The zero-point energy of springs on an infinite chain with bonds up to third neighbours

Each site has a position x and a momentum p = −i∂/∂x. H is the sum of h over all shifts of the site numbers. Enclose the ground-state energy per site, e₀, for
  (a) 2h = p₁² + x₁² + 2(x₁ − x₂)² + 2(x₁ − x₃)² + 2(x₁ − x₄)²
  (b) 2h = p₁² + x₁² + 2(x₁ − x₂)² + 2(x₁ − x₃)² + 4(x₁ − x₄)²
  (c) 2h = p₁² + 3x₁² + 2(x₁ − x₂)² + (x₁ − x₃)² + 3(x₁ − x₄)²

Bounds are rounded outwards (lower ones down, upper ones up), and the rounded matrix W has its diagonal lowered where the proof needs it. Percentages come from the rounded numbers as printed.

(a) The potential is xᵀKx/2, with K = {K₁₁ = 13, K₁₂ = −2, K₁₃ = −2, K₁₄ = −2}, symmetric and periodic, with traces taken per cell. Dropping the springs gives e₀ ≥ 1/2 = 0.5, and a product of Gaussians gives e₀ ≤ ½Σ√Kᵢᵢ = √13/2 ≤ 1.8028. The exact answer is ½ tr √K, so let W be a rounded, symmetric √K. With A = ∇ + Wx and R = K − W², 2H = A†·A + ΣWᵢᵢ + xᵀRx. If R is diagonally dominant then R ⪰ 0, and ½ tr W is a lower bound. The energy of the state exp(−xᵀWx/2) exceeds that by ¼ tr(RW⁻¹), which is at most (tr R)/(4w) if W ⪰ w > 0.

Keeping only the diagonal and the bonds, take W = {W₁₁ = 3, W₁₂ = −0.4, W₁₃ = −0.4, W₁₄ = −0.3}.
Then R = {R₁₁ = 3.18, R₁₂ = −0.16, R₁₄ = −0.52, R₁₅ = −0.4, R₁₆ = −0.24, R₁₇ = −0.09}, whose diagonal dominates by 0.36. So e₀ ≥ 1.5. Gershgorin's discs give w = 0.8, and e₀ ≤ 1.5 + 3.18/(4·0.8) = 399/160 ≤ 2.4938, which does not improve on the earlier upper bound.

Keeping only the entries with |i − j| ≤ 6, take W = {W₁₁ = 3.24, W₁₂ = −0.36, W₁₃ = −0.36, W₁₄ = −0.34, W₁₅ = −0.06, W₁₆ = −0.04, W₁₇ = −0.04}.
Then R = {R₁₁ = 1.7392, R₁₂ = −0.22, R₁₃ = −0.1168, R₁₄ = −0.1552, R₁₅ = −0.0432, R₁₆ = −0.0576, R₁₇ = 0.0716, R₁₈ = −0.0984, R₁₉ = −0.0596, R₁,₁₀ = −0.032, R₁,₁₁ = −0.0064, R₁,₁₂ = −0.0032, R₁,₁₃ = −0.0016}, whose diagonal dominates by 0.008. So e₀ ≥ 1.62. Gershgorin's discs give w = 0.84, and e₀ ≤ 1.62 + 1.7392/(4·0.84) = 4489/2100 ≤ 2.1377, which does not improve on the earlier upper bound.

Hence 1.62 ≤ e₀ ≤ 1.8028, a gap of 14% of the upper bound on what the springs add (1.8028 − 0.5 = 1.3028). Numerically (uncertified) e₀ ≈ 1.7497, so the lower bound has 71% of the slack.

(b) Now K = {K₁₁ = 17, K₁₂ = −2, K₁₃ = −2, K₁₄ = −4}. Without springs, e₀ ≥ 1/2 = 0.5, and a product of Gaussians gives e₀ ≤ ½Σ√Kᵢᵢ = √17/2 ≤ 2.0616.

Keeping only the diagonal and the bonds, take W = {W₁₁ = 3.2, W₁₂ = −0.3, W₁₃ = −0.3, W₁₄ = −0.5}.
Then R = {R₁₁ = 5.9, R₁₂ = −0.56, R₁₃ = −0.47, R₁₄ = −0.98, R₁₅ = −0.39, R₁₆ = −0.3, R₁₇ = −0.25}, whose diagonal dominates by 0. So e₀ ≥ 1.6. Gershgorin's discs give w = 1, and e₀ ≤ 1.6 + 5.9/(4·1) = 3.075, which does not improve on the earlier upper bound.

Take W = {W₁₁ = 3.7, W₁₂ = −0.35, W₁₃ = −0.35, W₁₄ = −0.55, W₁₅ = −0.05, W₁₆ = −0.05, W₁₇ = −0.05}.
Then R = {R₁₁ = 2.2, R₁₂ = −0.105, R₁₃ = −0.0125, R₁₄ = −0.3, R₁₅ = −0.2075, R₁₆ = −0.085, R₁₇ = −0.0025, R₁₈ = −0.125, R₁₉ = −0.0925, R₁,₁₀ = −0.06, R₁,₁₁ = −0.0075, R₁,₁₂ = −0.005, R₁,₁₃ = −0.0025}, whose diagonal dominates by 0.19. So e₀ ≥ 1.85. Gershgorin's discs give w = 0.9, and e₀ ≤ 1.85 + 2.2/(4·0.9) = 443/180 ≤ 2.4612, which does not improve on the earlier upper bound.

Hence 1.85 ≤ e₀ ≤ 2.0616, a gap of 14% of the upper bound on what the springs add (2.0616 − 0.5 = 1.5616). Numerically e₀ ≈ 1.9958, so the lower bound has 69% of the slack.

(c) Now K = {K₁₁ = 15, K₁₂ = −2, K₁₃ = −1, K₁₄ = −3}. Without springs, e₀ ≥ √3/2 ≥ 0.8660, and a product of Gaussians gives e₀ ≤ ½Σ√Kᵢᵢ = √15/2 ≤ 1.9365.

Take W = {W₁₁ = 3.4, W₁₂ = −0.3, W₁₃ = −0.2, W₁₄ = −0.4}.
Then R = {R₁₁ = 2.86, R₁₂ = −0.24, R₁₃ = 0.03, R₁₄ = −0.4, R₁₅ = −0.28, R₁₆ = −0.16, R₁₇ = −0.16}, whose diagonal dominates by 0.32. So e₀ ≥ 1.7. Gershgorin's discs give w = 1.6, and e₀ ≤ 1.7 + 2.86/(4·1.6) = 687/320 ≤ 2.1469, which does not improve on the earlier upper bound.

Take W = {W₁₁ = 3.68, W₁₂ = −0.3, W₁₃ = −0.18, W₁₄ = −0.42, W₁₅ = −0.04, W₁₆ = −0.02, W₁₇ = −0.02}.
Then R = {R₁₁ = 0.8552, R₁₂ = −0.0872, R₁₃ = −0.05, R₁₄ = −0.0648, R₁₅ = −0.0092, R₁₆ = −0.04, R₁₇ = −0.0556, R₁₈ = −0.0528, R₁₉ = −0.0256, R₁,₁₀ = −0.0184, R₁,₁₁ = −0.002, R₁,₁₂ = −0.0008, R₁,₁₃ = −0.0004}, whose diagonal dominates by 0.0416. So e₀ ≥ 1.84. Gershgorin's discs give w = 1.72, and e₀ ≤ 1.84 + 0.8552/(4·1.72) ≤ 1.9644, which does not improve on the earlier upper bound.

Hence 1.84 ≤ e₀ ≤ 1.9365, a gap of 9.0% of the upper bound on what the springs add (1.9365 − 0.866 = 1.0705). Numerically e₀ ≈ 1.8968, so the lower bound has 59% of the slack.